Sturmian bounds for LiH₄⁶⁺ as a piece of the body-centred cubic lattice

Nuclei 1–5, of charges 1, 1, 1, 3, 1, are fixed at (0,1,1), (1,0,0), (1,0,2), (2,1,1) and (3,2,2), in units of 1.5/√3. An electron in ℝ³, at distances r₁, …, r₅ from them, has H = −½Δ − 1/r₁ − 1/r₂ − 1/r₃ − 3/r₄ − 1/r₅ in atomic units. We enclose its ground energy E.

Bounds are rounded outwards (lower ones down, upper ones up), and the ratios Mv/v up for E's lower bound and down for its upper one. Gaps and percentages of −E come from the printed bounds.

The point group is C₁, and no two sites are equivalent. The table gives the distances Rᵢⱼ, the potential of the other charges Zⱼ, and ⟨H⟩ (rounded up) in each nucleus's own 1s orbital. Distances, overlaps and matrices are shown rounded, but used unrounded.
site | to 1 | to 2 | to 3 | to 4 | to 5 | Σ Zⱼ/Rᵢⱼ | 1s energy
1 | 0 | 1.5 | 1.5 | 1.73 | 2.87 | 3.41 | −3.59
2 | 1.5 | 0 | 1.73 | 1.5 | 3 | 3.58 | −3.69
3 | 1.5 | 1.73 | 0 | 1.5 | 2.45 | 3.65 | −3.76
4 | 1.73 | 1.5 | 1.5 | 0 | 1.5 | 2.58 | −7.07
5 | 2.87 | 3 | 2.45 | 1.5 | 0 | 3.09 | −3.32
Site 4 gives E ≤ −7.07, and merging all 7 units of charge gives E ≥ −24.5.

In the inner product of −½Δ + k²/2, k/rᵢ = Σₙ Pᵢₙ/n, where Pᵢₙ projects on the n² Sturmians of shell n about site i (hydrogen orbitals, all with exponent k). So H ≥ −k²/2 exactly when K = Σ ZᵢPᵢₙ/n is at most k (Birman–Schwinger). Past shell N, replacing 1/n by 1/(N+1) raises K and gives a lower bound on E, while replacing it by 0 gives an upper bound. As Σₙ Pᵢₙ = 1, either leaves a finite matrix.

For N = 1, K ≤ 3.5 + ½Σ ZᵢPᵢ₁, and that sum's nonzero eigenvalues are those of Mᵢⱼ = S(Rᵢⱼ)Zⱼ, with the overlap S(R) = (1+kR)e^(−kR). For a positive v, the top one lies between the least and greatest (Mv)ᵢ/vᵢ (Collatz–Wielandt). At k = 5.1, S(1.5) = 0.0041, S(1.73) = 0.0014 and the rest are under 0.0005. With v = 1 the greatest ratio is 3.014. So K ≤ 3.5 + 3.014/2 ≤ 5.1, and E ≥ −13.005.
For the upper bound, K ≥ Σ ZᵢPᵢ₁. At k = 3, S(1.5) = 0.061, S(1.73) = 0.034, S(2.45) = 0.0054, S(2.87) = 0.0017 and S(3) = 0.0012. Here are M and a v:
M | 1 | 2 | 3 | 4 | 5 | v | Mv/v
1 | 1 | 0.061 | 0.061 | 0.103 | 0.002 | 0 | –
2 | 0.061 | 1 | 0.034 | 0.183 | 0.001 | 1 | 3.051
3 | 0.061 | 0.034 | 1 | 0.183 | 0.005 | 1 | 3.055
4 | 0.034 | 0.061 | 0.061 | 3 | 0.061 | 11 | 3.016
5 | 0.002 | 0.001 | 0.005 | 0.183 | 1 | 1 | 3.022
So K reaches 3.016 ≥ 3, and E ≤ −4.5.

More shells, with k tuned, give these bounds in interval arithmetic.
N | functions | tail 7/(N+1) | lower | upper | gap/(−E) | time
1 | 5 | 7/2 | −12.6 | −4.5 | 116% | 40 ms
2 | 25 | 7/3 | −9.41 | −4.89 | 64% | 30 ms
3 | 70 | 7/4 | −8.12 | −5.65 | 35% | 50 ms
4 | 150 | 7/5 | −7.60 | −6.33 | 18% | 80 ms
6 | 455 | 1 | −7.28 | −6.82 | 6.6% | 0.3 s
8 | 1020 | 7/9 | −7.19 | −6.96 | 3.3% | 2.0 s
10 | 1925 | 7/11 | −7.15 | −7.01 | 2.0% | 7.5 s
From N = 6 to 10 the gap falls like N^−2.3. At N = 10 the printed upper bound still doesn't beat site 4's single orbital, −7.07. An uncertified Ritz calculation in 260 Gaussians gives −7.09.

A cut only misprices the weight beyond it. Here, uncertified, are the N = 10 trial state's weights ⟨Pᵢₙ⟩ in percent, the Gaussians' ⟨1/rᵢ⟩ = −∂E/∂Zᵢ, and the same derivative of the N = 2 lower bound.
site | n=1 | 2 | 3 | 4 | 5 | 6 | n>6 | ⟨1/rᵢ⟩ | at N=2
1 | 0.2 | 1.8 | 9.7 | 23.9 | 23.8 | 11.1 | 29.5 | 0.591 | 1.44
2 | 0.5 | 4.0 | 17.2 | 29.3 | 18.2 | 8.4 | 22.4 | 0.679 | 1.44
3 | 0.5 | 4.3 | 17.8 | 29.5 | 17.5 | 8.1 | 22.3 | 0.685 | 1.44
4 | 93.0 | 6.7 | 0.3 | <0.1 | <0.1 | <0.1 | <0.1 | 2.98 | 4.31
5 | 0.3 | 3.0 | 15.2 | 29.5 | 20.7 | 8.8 | 22.5 | 0.659 | 1.44
So ⟨−½Δ⟩ ≈ −7.094 + 0.591 + 0.679 + 0.685 + 3×2.98 + 0.659 ≈ 4.5. Cutting only some sites from 6 shells to 2 drops the lower bound from −7.274 to −7.750 for {1} (6.8% of −E), −7.697 for {5} (6.0%), −7.688 for {2} (5.9%), −7.685 for {3} (5.9%) and −7.275 for {4} (0.014%).

Taking one nucleus away, with the others fixed, releases its repulsion less the rise in E:
removed | N | new E | repulsion lost | net energy released
1 | 10 | [−6.546, −6.450] | [3.41, 3.42] | [2.71, 2.96]
2 | 8 | [−6.50, −6.31] | [3.57, 3.58] | [2.73, 3.07]
3 | 10 | [−6.46, −6.35] | [3.65, 3.66] | [2.85, 3.11]
4 | 8 | [−2.373, −2.362] | [7.73, 7.74] | [2.94, 3.11]
5 | 11 | [−6.474, −6.392] | [3.08, 3.09] | [2.32, 2.56]
These bounds don't decide whether losing 1, 2, 3 or 4 releases most.